A particle in a polyiamond of 21 triangles

▲A ▼B ▲C ▼D ▲E ▼F ▲G ▼H ▲I
▼J ▲K ▼L ▲M ▼N ▲O ▼P ▲Q ··
·· ▼R ▲S ▼T ·· ▼U ·· ·· ··

These equilateral triangles of side 1 are joined along their common edges. Bound the lowest eigenvalue λ₁ of the continuum −∇² with hard walls. Where is the particle?

Bounds are rounded outwards (lower ones down, upper ones up), and the tabulated levels μ are rounded down. Gaps come from the printed bounds.

The area is 21√3/4, so Faber–Krahn gives λ₁ ≥ 1.998. Along the three lattice directions, chord lengths ℓ are at most (5, 3, 3) in C, D and E; (4, 3, 3) in K, L, M, N and O; (5, 3, 2) in A, B, F and G. Each chord costs at least π²/ℓ², |∇ψ|² is 2/3 of the three squared derivatives' sum, and no triangle, listed or not, has a smaller Σ1/ℓ² than the first, so λ₁ ≥ (2π²/3)(1/25 + 1/9 + 1/9) ≥ 1.725.

Crouzeix–Raviart functions are linear on each triangle and match only at edge midpoints. Their lowest level μ obeys μu = 16u − 4s, where s sums u over the other edges of an edge's two triangles. By Collatz–Wielandt, the largest s/u for any positive u on the 24 inner edges bounds μ from below:

edge | u | s | s/u ≤
AB | 18 | 16 + 43 = 59 | 3.278
AJ | 16 | 18 + 36 = 54 | 3.375
BC | 43 | 18 + 51 + 74 = 143 | 3.326
CD | 51 | 43 + 74 + 55 = 172 | 3.373
CL | 74 | 43 + 51 + 69 + 87 = 250 | 3.379
DE | 55 | 51 + 52 + 83 = 186 | 3.382
EF | 52 | 55 + 83 + 37 = 175 | 3.366
EN | 83 | 55 + 52 + 92 + 82 = 281 | 3.386
FG | 37 | 52 + 27 + 46 = 125 | 3.379
GH | 27 | 37 + 46 + 8 = 91 | 3.371
GP | 46 | 37 + 27 + 60 + 32 = 156 | 3.392
HI | 8 | 27 | 3.375
JK | 36 | 16 + 69 + 37 = 122 | 3.389
KL | 69 | 74 + 36 + 37 + 87 = 234 | 3.392
KR | 37 | 36 + 69 + 18 = 123 | 3.325
LM | 87 | 74 + 69 + 92 + 60 = 295 | 3.391
MN | 92 | 83 + 87 + 60 + 82 = 312 | 3.392
MT | 60 | 87 + 92 + 23 = 202 | 3.367
NO | 82 | 83 + 92 + 60 + 42 = 277 | 3.379
OP | 60 | 46 + 82 + 42 + 32 = 202 | 3.367
OU | 42 | 82 + 60 = 142 | 3.381
PQ | 32 | 46 + 60 = 106 | 3.313
RS | 18 | 37 + 23 = 60 | 3.334
ST | 23 | 60 + 18 = 78 | 3.392

So μ ≥ 16 − 4×78/23 = 56/23, from GP, KL, MN and ST. Liu's bound 1/λ₁ ≤ 1/μ + (0.1893h)² allows for what such functions miss on triangles of side h. With h = 1 it gives λ₁ ≥ 2.239. From above, take a continuous piecewise linear ψ with these values on the lattice with h = 1/2, where dots lie on the wall:

     ·   ·   ·   ·   ·   ·   ·   ·   ·
   ·   6  10  11  10   8   5   2   0   ·
 ·   6  13  17  17  14  10   5   ·   ·   ·
   ·   9  16  18  14  10   6   2   ·
     ·   9  13  10   ·   3   ·   ·   ·
       ·   6   6   ·   ·   ·
         ·   ·   ·       ·

With Σψ² = 2982 and Σψψ′ = 7322 over neighbouring pairs, λ₁ ≤ 32(8946 − 7322)/(8946 + 7322) ≤ 3.195. On finer meshes, the same two methods give:

h | edges | μ | lower | upper | gap/upper | time
1/2 | 111 | 2.7702 | 2.703 | 3.187 | 15% | 8 ms
1/4 | 474 | 2.8694 | 2.851 | 3.017 | 5.5% | 10 ms
1/8 | 1956 | 2.90679 | 2.902 | 2.963 | 2.1% | 40 ms
1/16 | 7944 | 2.9214 | 2.920 | 2.944 | 0.82% | 0.3 s (also bounding λ₂ to λ₅)

Given λ₂ ≥ 4.91 from the last mesh, Lehmann–Goerisch with 1741 quartic functions narrows this to 2.93158 ≤ λ₁ ≤ 2.93171.

From the largest down, the probabilities in the best trial state, and in brackets those of the Crouzeix–Raviart eigenvector at h = 1 (both uncertified), are L 18.4% (13.1%), M 14.2% (14.6%), N 12.5% (16.4%), C 10.5% (7.1%), E 9.0% (9.3%), K 8.1% (5.4%), D 4.6% (4.1%), O 3.9% (8.8%), T 2.9% (3.0%), P 2.2% (4.8%), B 2.2% (1.5%), R 2.2% (1.2%) and the other nine together 9.3% (10.7%).